A particle in a floor plan of ten rectangles

A · · ·
B C · D
E F G H
I J · ·

The columns are 1, 3, 1 and 4 wide, and the rows, from the top, 4, 1, 4 and 3 high. Bound the lowest eigenvalue λ of the continuum −∇² in the lettered region, with ψ = 0 on its walls. How is the kinetic energy shared between the directions?

Bounds, including the ranges in percent, are rounded outwards (lower ones down, upper ones up). Gaps and those ranges come from the printed bounds.

Enlarging the region lowers λ, so the enclosing 9×12 box gives λ ≥ π²(1/81 + 1/144) ≥ 0.1903. Rounding it into a disc of the same area 60 also lowers it (Faber–Krahn), so λ ≥ 2.4048²π/60 ≥ 0.3028. Along a wall-to-wall chord of length ℓ, the kinetic energy is at least π²/ℓ² per unit probability. Summed over the axis-parallel chords through a point, 1/ℓ² is 1/144 + 1/81 = 25/1296 in E; 1/81 + 1/64 = 145/5184 in F; 1/81 + 1/25 = 106/2025 in H; 1/144 + 1/16 = 5/72 in B and I; 1/81 + 1/16 = 97/1296 in G; 1/64 + 1/16 = 5/64 in C and J; and no less in A and D. So λ ≥ 25π²/1296 ≥ 0.1903.

The inscribed 9×4 rectangle EFGH gives λ ≤ 97π²/1296 ≤ 0.7387. A better trial state mixes the normalized ground states of three rectangles, each extended by zero: u₁ on EFGH (9×4, level 0.7387), u₂ on BCEFIJ (4×8, level 0.7711) and u₃ on DH (4×5, level 1.012). Where they overlap, (∫uᵢuⱼ, ∫∇uᵢ·∇uⱼ) is (0.408, 0.113) for u₁u₂; (0.484, 0.251) for u₁u₃. These are rounded to the safe side, and ψ = 10u₁ + 9u₂ + u₃ has ∫ψ² ≥ 265.12 and ∫|∇ψ|² ≤ 162.7011, so λ ≤ 0.6137.

Hersch's method gives each shared edge its own number p, and adds p∫ψ² over that edge to the energy on one side and −p∫ψ² on the other, which changes nothing in total. Each rectangle then separates into intervals with these Robin coefficients at their ends (∞ at walls), and λ is at least the lowest rectangle's level. The table gives each interval's two coefficients and its ground state, with rounded constants and coordinates measured within the rectangle, and adds up the exact levels, each rounded down.

rectangle | x ends: ground state | y ends: ground state | level ≥
A | (∞, ∞): sin(πx) | (−3.06, ∞): sinh(3.06(4−y)) | 9.869 − 9.364 = 0.505
B | (∞, −0.95): sin(0.385x) | (−0.59, 3.06): sin(0.600(1−y) + 0.19) | 0.148 + 0.360 = 0.508
C | (0.95, ∞): sin(0.812(3−x)) | (−1.05, ∞): sinh(0.389(1−y)) | 0.658 − 0.152 = 0.506
D | (∞, ∞): sin(πx/4) | (−1.04, ∞): sinh(0.348(1−y)) | 0.616 − 0.121 = 0.495
E | (∞, −0.87): sin(0.616x) | (0.15, 0.59): sin(0.356(4−y) + 0.54) | 0.380 + 0.127 = 0.507
F | (0.87, 0.24): sin(0.499x + 0.52) | (0.48, 1.05): sin(0.481(4−y) + 0.43) | 0.249 + 0.231 = 0.480
G | (−0.24, 0.15): cosh(0.360(1−x) + 0.44) | (∞, ∞): sin(πy/4) | −0.130 + 0.616 = 0.486
H | (−0.15, ∞): sin(0.263(4−x)) | (∞, 1.04): sin(0.646y) | 0.069 + 0.417 = 0.486
I | (∞, −0.89): sin(0.568x) | (∞, −0.15): sin(0.405y) | 0.322 + 0.164 = 0.486
J | (0.89, ∞): sin(0.803(3−x)) | (∞, −0.48): sinh(0.400y) | 0.644 − 0.161 = 0.483

Hence λ ≥ 0.480, set by F. Subdividing tightens this. Each row below uses the optimal p on its grid for the lower bound, and Rayleigh–Ritz with piecewise biquadratic functions for the upper one. Graded parts grow as 1:3:5:… from both ends.

parts per side | numbers p | functions | lower | upper | gap/upper | time
1 | 11 | 23 | 0.484 | 0.545 | 11% | 6 ms
2 equal | 62 | 125 | 0.496 | 0.537 | 7.6% | 20 ms
4 equal | 284 | 569 | 0.512 | 0.533 | 3.9% | 30 ms
8 equal | 1208 | 2417 | 0.5218 | 0.5309 | 1.7% | 90 ms
8 graded | 1208 | 2417 | 0.5259 | 0.5301 | 0.79% | 0.2 s
16 graded | 4976 | 9953 | 0.5286 | 0.5299 | 0.25% | 0.4 s

The certificate's 0.480 closes 78% of the gap between Faber–Krahn's 0.3028 and the upper bound 0.5299.

Let T be the ground state's kinetic energy along the x axis. Multiplying that term by t is the same as dividing lengths along the axis by √t, and the new level is at most 0.5299 + (t − 1)T.

t | lower | upper | hence
0.25 | 0.28271 | 0.28319 | T ≤ 0.330
0.64 | 0.4335 | 0.4350 | T ≤ 0.268
0.81 | 0.4822 | 0.4840 | T ≤ 0.252
1.21 | 0.5714 | 0.5737 | T ≥ 0.197
1.44 | 0.6139 | 0.6163 | T ≥ 0.190
4 | 0.455 | 0.991 | T ≥ −0.0250

With 0.5286 ≤ λ ≤ 0.5299, T is 37% to 48% of λ along x (the best trial state has 42.1%).